Two-electron density-matrix bounds for carbon trioxide (CO₃) with O2–O3 at 1.8 Å, (8e, 7o)

The model geometry is planar C2v, with these bond lengths in Å: C–O1 1.16; C–O2, C–O3 1.31; O2–O3 1.47. From there O2–O3 is set to 1.8 Å, with the other exactly given coordinates fixed. H is the Coulomb Hamiltonian of 8 electrons in the 7 natural orbitals of a ¹A₁ CASSCF/def2-SVP solution, with 11 inner orbitals (6 a₁, 1 a₂, 4 b₂) kept full. This finite model is defined by its integrals in double precision, and its lower bounds say nothing about the continuum.

Orbitals (C2v labels; main atomic weights):
1 (b₁): π(C–O, O–O); O2/O3 2p 86%, C 2p 13%
2 (a₁): σ(C–O1); O1 2p 63%, C 2p 21%
3 (b₁): π(C–O1); O1 2p 71%, C 2p 25%
4 (a₁): σ(O2–O3); O2/O3 2p 96%
5 (b₂): σ*(O2–O3); O2/O3 2p 99%
6 (b₁): π*(C–O1); C 2p 56%, O1 2p 26%
7 (a₁): σ*(C–O1); C 2s 32%, O1 2p 21%, C 2p 18%, non-valence 12%

The determinant Φ with occupations |2222000⟩ lies at −262.0630 hartree. E is H's lowest singlet eigenvalue, in millihartree (mEh) from there, and −E will be called the correlation energy. How closely does each positivity condition bound E, and what does it forbid?

Energy bounds are rounded outwards (lower ones down, upper ones up). The gaps and percentages that follow come from the printed numbers, and are rounded down where marked ≥.

⟨H⟩ is linear in the one- and two-electron density matrices (the moments), so its minimum under conditions that every state obeys is a lower bound, here certified in interval arithmetic. The minimizing moments are called the optimum. With annihilators a, occupations n = a†a and their total N, ⟨B†B⟩ ≥ 0 for any linear combination B of monomials aa (D), a†a† (Q) or a†a (G). For aaa (T1) or a†aa (T2), the three-electron terms cancel in ⟨B†B + BB†⟩ ≥ 0. The moments are spin-invariant, and obey the sum rules ⟨X(N − 8)⟩ = ⟨XS_z⟩ = 0 for X = 1 or a†a. So the 8 electrons form 10 singlet and 18 triplet pairs, and the 6 holes 6 and 9. The 239 distinct moments fill blocks of these sizes.
operators | A₁ | A₂ | B₁ | B₂
D, Q, spin 0 | 13 | 3 | 9 | 3
D, Q, spin 1 | 6 | 3 | 9 | 3
G, spin 0 | 19 | 6 | 18 | 6
G, spin 1 | 19 | 6 | 18 | 6
T1, spin 1/2 | 38 | 18 | 38 | 18
T1, spin 3/2 | 10 | 9 | 10 | 6
T2, spin 1/2 | 117 | 54 | 117 | 55
T2, spin 3/2 | 48 | 27 | 48 | 24

H couples Φ by V = 253 mEh to a function with occupations |2220200⟩ that lies Δ = 484 above it, so those two alone reach about Δ/2 − √(V² + Δ²/4) = −108. Full CI (149 ¹A₁ functions) gives a state Ψ with the leading weights |2222000⟩ 0.821, |2220200⟩ 0.149, |2202020⟩ 0.013, |2112011⟩ 0.0081, |2022002⟩ 0.0028, |2200220⟩ 0.0023 and occupations 1.999, 1.983, 1.959, 1.692, 0.308, 0.041, 0.017. Ψ proves E ≤ −171.1053 and is numerically exact, so a lower bound's gap to that is its own slack. Among cheaper upper bounds, CISD (31 functions) gives −158.8, CISDT (71 functions) gives −159.2 and CISDTQ (123 functions) gives −170.907.

In the ladder, Pauli caps each spin orbital at one electron. An eigenvalue is the least value of a condition's mean square over B with coefficients of norm 1, and the last column has those below −10⁻⁵ of the next two conditions, at each optimum.
conditions | E ≥ | gap | gap over −E | seconds | eigenvalues
D | −5424 | 5252.8947 | 3070% | 0.02 | Q −3.0, G −12
D+Pauli | −4335 | 4163.8947 | 2434% | 0.03 | Q −1.0, G −6.0
DQ | −370.4 | 199.2947 | 116% | 0.03 | G −0.47, T1 −0.23
DG | −181.61 | 10.5047 | 6.1% | 0.05 | Q −0.071, T1 −0.068
DQG | −175.01 | 3.9047 | 2.3% | 0.06 | T1 −0.0040, T2 −0.0060
DQG+T1 | −172.513 | 1.4077 | 0.82% | 0.1 | T2 −0.0016
DQG+T2 | −171.2066 | 0.1013 | 0.059% | 0.7 | T1 −0.00004
DQG+T1+T2 | −171.1994 | 0.0941 | 0.055% | 0.8 | –

D alone lets orbital 1 [π(C–O, O–O)] hold 3.90 electrons, and Pauli closes 21% of the D gap.

The D+Pauli optimum violates Q, for example on orbitals 1 [π(C–O, O–O)] and 4 [σ(O2–O3)]. For B = a†₁↑a†₄↑, B†B = (1−n₁↑)(1−n₄↑) = 1 − n₁↑ − n₄↑ + n₁↑n₄↑ has the rounded mean 0.000 in Ψ, but −0.987 in that optimum. In all, Q closes 95% of the D+Pauli gap. Imposing this inequality alone gives E ≥ −4033, or 7.6% of the gain from Q. All of Q on these 2 orbitals gives E ≥ −3929, or 10% of that gain.

The DQ optimum violates G, for example on orbitals 5 [σ*(O2–O3)] and 6 [π*(C–O1)]. For B = a†₅↑a₆↓, B†B = (1−n₅↑)n₆↓ = n₆↓ − n₅↑n₆↓ has the mean 0.017 in Ψ, but −0.073 in that optimum. In all, G closes 98% of the DQ gap. Imposing this inequality alone gives E ≥ −366.6, or 1.9% of the gain from G. All of G on these 2 orbitals gives E ≥ −366.4, or 2.0% of that gain.

The DG optimum violates Q, for example on orbitals 1 [π(C–O, O–O)], 4 [σ(O2–O3)] and 5 [σ*(O2–O3)]. Take B₁ = a†₅↑a†₅↓, B₂ = a†₄↑a†₄↓ and B₃ = a†₁↑a†₁↓.
rounded mean of | Ψ | DG
B₁†B₁ = (1−n₅↑)(1−n₅↓) = 1 − n₅↑ − n₅↓ + n₅↑n₅↓ | 0.846 | 0.821
B₂†B₂ = (1−n₄↑)(1−n₄↓) = 1 − n₄↑ − n₄↓ + n₄↑n₄↓ | 0.154 | 0.143
B₃†B₃ = (1−n₁↑)(1−n₁↓) = 1 − n₁↑ − n₁↓ + n₁↑n₁↓ | 0.001 | 0.004
B₁†B₂ = a₅↓a₅↑a†₄↑a†₄↓ = a†₄↑a†₄↓a₅↓a₅↑ | −0.361 | −0.358
B₁†B₃ = a₅↓a₅↑a†₁↑a†₁↓ = a†₁↑a†₁↓a₅↓a₅↑ | −0.016 | −0.094
B₂†B₃ = a₄↓a₄↑a†₁↑a†₁↓ = a†₁↑a†₁↓a₄↓a₄↑ | 0.007 | −0.013
For B = B₁ + 2B₂ + 2B₃, the last column gives ⟨B†B⟩ = 0.821 + 4×0.143 + 4×0.004 − 4×0.358 − 4×0.094 − 8×0.013 = −0.503, against 0.014 in Ψ. In all, Q closes 63% of the DG gap. Imposing this 3×3 block alone gives E ≥ −178.88, or 41% of the gain from Q. All of Q on these 3 orbitals gives E ≥ −177.97, or 55% of that gain.

The DQG optimum violates T1, for example on orbitals 2 [σ(C–O1)], 4 [σ(O2–O3)] and 7 [σ*(C–O1)]. For B = a₇↑a₄↑a₂↑ (braces are anticommutators), {B†, B} = n₂↑n₄↑n₇↑ + (1−n₂↑)(1−n₄↑)(1−n₇↑) = 1 − n₂↑ − n₄↑ − n₇↑ + n₂↑n₄↑ + n₂↑n₇↑ + n₄↑n₇↑ has the mean 0.001 in Ψ, but −0.002 in that optimum. In all, T1 closes 64% of the DQG gap. Imposing this inequality alone gives E ≥ −174.99, or 0.8% of the gain from T1. All of T1 on these 3 orbitals gives E ≥ −174.99, or 0.8% of that gain.

The DQG optimum violates T2, for example on orbitals 2 [σ(C–O1)], 5 [σ*(O2–O3)] and 7 [σ*(C–O1)]. For B = a†₅↑a₇↑a₂↑, {B†, B} = n₂↑(1−n₅↑)n₇↑ + (1−n₂↑)n₅↑(1−n₇↑) = n₅↑ − n₂↑n₅↑ + n₂↑n₇↑ − n₅↑n₇↑ has the mean 0.0008 in Ψ, but −0.0017 in that optimum. In all, T2 closes 97% of the DQG gap. Imposing this inequality alone gains next to nothing. All of T2 on these 3 orbitals gains next to nothing.

The DQG+T1 optimum violates T2, for example on orbitals 1 [π(C–O, O–O)] and 6 [π*(C–O1)]. For B = a†₁↓a₆↑a₁↑, {B†, B} = n₁↑(1−n₁↓)n₆↑ + (1−n₁↑)n₁↓(1−n₆↑) = n₁↓ − n₁↑n₁↓ + n₁↑n₆↑ − n₁↓n₆↑ has the mean 0.0001 in Ψ, but −0.0002 in that optimum. In all, T2 closes 93% of the DQG+T1 gap. Imposing this inequality alone gives E ≥ −172.475, or 2.9% of the gain from T2. All of T2 on these 2 orbitals gives E ≥ −172.475, or 2.9% of that gain.

The optima's moments, here and above, are uncertified. In this selection, n with no arrow counts both spins, and S is an orbital's spin.
rounded mean of | Ψ | DQG+T1+T2 | DQG+T1 | DQG | DQ
n₁ | 1.999 | 1.999 | 1.998 | 1.993 | 1.727
n₂ | 1.983 | 1.983 | 1.982 | 1.982 | 1.802
n₃ | 1.959 | 1.959 | 1.958 | 1.956 | 1.663
n₄ | 1.692 | 1.692 | 1.691 | 1.694 | 1.740
n₅ | 0.308 | 0.309 | 0.311 | 0.313 | 0.651
n₆ | 0.041 | 0.041 | 0.042 | 0.045 | 0.217
n₇ | 0.017 | 0.018 | 0.018 | 0.019 | 0.200
a†₅↑a†₅↓a₄↓a₄↑ | −0.361 | −0.361 | −0.361 | −0.359 | −0.254
a†₆↑a†₆↓a₃↓a₃↑ | −0.121 | −0.121 | −0.122 | −0.121 | −0.208
a†₇↑a†₇↓a₂↓a₂↑ | −0.059 | −0.059 | −0.059 | −0.061 | −0.155
S₃·S₆ | −0.006 | −0.006 | −0.006 | −0.005 | 0.003
S₂·S₇ | −0.006 | −0.006 | −0.007 | −0.006 | 0.000

So −171.1994 ≤ E ≤ −171.1053. CISD provably holds at least 158.8/175.01 ≥ 90.7% of the correlation energy by DQG, and 158.8/171.1994 ≥ 92.7% by DQG+T1+T2.